A two-dimensional donor at the focus of a hard ellipse

Let r₁ and r₂ be the distances from z = −0.5 and z = 0.5 on the axis. An electron is kept to r₁ + r₂ < 1.25, with ψ = 0 on the boundary and H = −½∇² − 1/r₂, in effective atomic units. Enclose E, the lowest level that is even in y, in the continuum (y, z) plane.

Bounds are rounded outwards (lower ones down, upper ones up), as are the least and greatest ratios before they are added. Gaps come from the printed numbers.

Removing the wall gives E ≥ −2. The disc of radius 0.125 about the nucleus fits inside, so a local-energy bound in it gives E ≤ 156.4. The disc of radius 1.125 contains the cavity, so a local-energy bound in it gives E ≥ −1.593.

With ξ, η = (r₁ ± r₂) and ψ = f(ξ)g(η), 2r₁r₂(H − ε)ψ/ψ = α(ξ) + β(η), where
  αf = (1 − ξ²)f″ − ξf′ − (½εξ² + ξ)f,
  βg = (η² − 1)g″ + ηg′ + (½εη² − η)g.
For positive f and g that vanish at the wall, min α + min β ≥ 0 proves E ≥ ε, and max α + max β ≤ 0 proves E ≤ ε, since (H − ε)ψ/ψ then has one sign (Barta). Put ξ = 1 + 0.25t in f and η = 1 − 2t in g, with derivatives in t from now on. When a quotient's numerator and denominator are expanded in t^j(1 − t)^(n − j), it is a weighted mean of the ratios of their coefficients.

At ε = 10:
  αf = −(8t + t²)f″ − (4 + t)f′ − (6 + 2.75t + 0.3125t²)f, and a finite α needs f″(1) = −(5/9)f′(1),
  f = (1 − t)(45 − 8t − t²) = 45 − 53t + 7t² + t³,
  α = (−58 + 21.25t + 22.9375t² + 5.25t³ + 0.3125t⁴)/(45 − 8t − t²),
  with ratios −58/45 ≈ −1.2889, −210.75/172 ≈ −1.2253, −261.3125/245 ≈ −1.0666, −117.125/154 ≈ −0.7606, −8.25/36 ≈ −0.2292.
  βg = −(t − t²)g″ − (0.5 − t)g′ + (4 − 18t + 20t²)g,
  g = 2 + 10t − 6t² − 11t³ + 9t⁵ − 3t⁶,
  β = (3 + 32t − 105.5t² + 165t³ − 124.5t⁴ + 140t⁵ − 282t⁶ + 234t⁷ − 60t⁸)/(2 + 10t − 6t² − 11t³ + 9t⁵ − 3t⁶),
  with ratios 3/2 ≈ 1.5000, 56/26 ≈ 2.1538, 202.5/120 ≈ 1.6875, 372/275 ≈ 1.3527, 448/345 ≈ 1.2986, 470/241 ≈ 1.9502, 214.5/90 ≈ 2.3833, 32/16 ≈ 2.0000, 2/1 ≈ 2.0000.
Since −1.289 + 1.298 > 0, E ≥ 10.

At ε = 13:
  αf = −(8t + t²)f″ − (4 + t)f′ − (7.5 + 3.5t + 0.40625t²)f,
  f = (1 − t)(23 − 5t) = 23 − 28t + 5t²,
  α = (−60.5 − 23t + 8.15625t² + 2.03125t³)/(23 − 5t),
  with ratios −60.5/23 ≈ −2.630, −204.5/64 ≈ −3.195, −219.34375/59 ≈ −3.718, −73.3125/18 ≈ −4.073.
  βg = −(t − t²)g″ − (0.5 − t)g′ + (5.5 − 24t + 26t²)g,
  g = 2 + 13t − 28t³ + 23t⁵ − 9t⁶,
  β = (4.5 + 36.5t − 50t² − 68t³ + 154.5t⁴ + 270.5t⁵ − 925.5t⁶ + 814t⁷ − 234t⁸)/(2 + 13t − 28t³ + 23t⁵ − 9t⁶),
  with ratios 4.5/2 ≈ 2.250, 72.5/29 ≈ 2.500, 331.5/147 ≈ 2.255, 650.5/357 ≈ 1.822, 657/455 ≈ 1.444, 738/310 ≈ 2.381, 275.5/109 ≈ 2.528, 44/18 ≈ 2.444, 2.5/1 ≈ 2.500.
Since −2.63 + 2.53 < 0, E ≤ 13.

Polynomials fitted to flatten α and β do better, and are checked exactly. Numerical solutions guide the fits and each ε. The ranges are taken at ε ≈ E, and gaps are relative to the rise 13.2 above the free level.
degree | range of α | range of β | lower | upper | relative gap | seconds
2 | 0.95 | 2.6 | 6 | 23 | 1.3 | 0.2
3 | 0.19 | 1.5 | 9.4 | 17.5 | 0.61 | 0.2
4 | 0.0016 | 0.37 | 10.8 | 11.9 | 0.083 | 0.1
6 | 8.3e-7 | 0.020 | 11.215 | 11.267 | 0.0039 | 0.1
8 | 1.5e-10 | 5.8e-4 | 11.2404 | 11.2419 | 1.1e-4 | 0.2
11 | 2.2e-14 | 1.5e-6 | 11.2411593 | 11.2411633 | 3.0e-7 | 0.2
15 | 1.1e-14 | 1.0e-10 | 11.24116131529 | 11.24116131556 | 2.0e-11 | 0.2
α and β approach the separation constants −1.894 and 1.894 (uncertified).

Scaling the wall and both foci together:
focus's z | lower | upper
0.35 | 24.6778 | 24.6779
0.45 | 14.2371 | 14.2372
0.5 | 11.2411 | 11.2412
0.7 | 5.0938 | 5.0939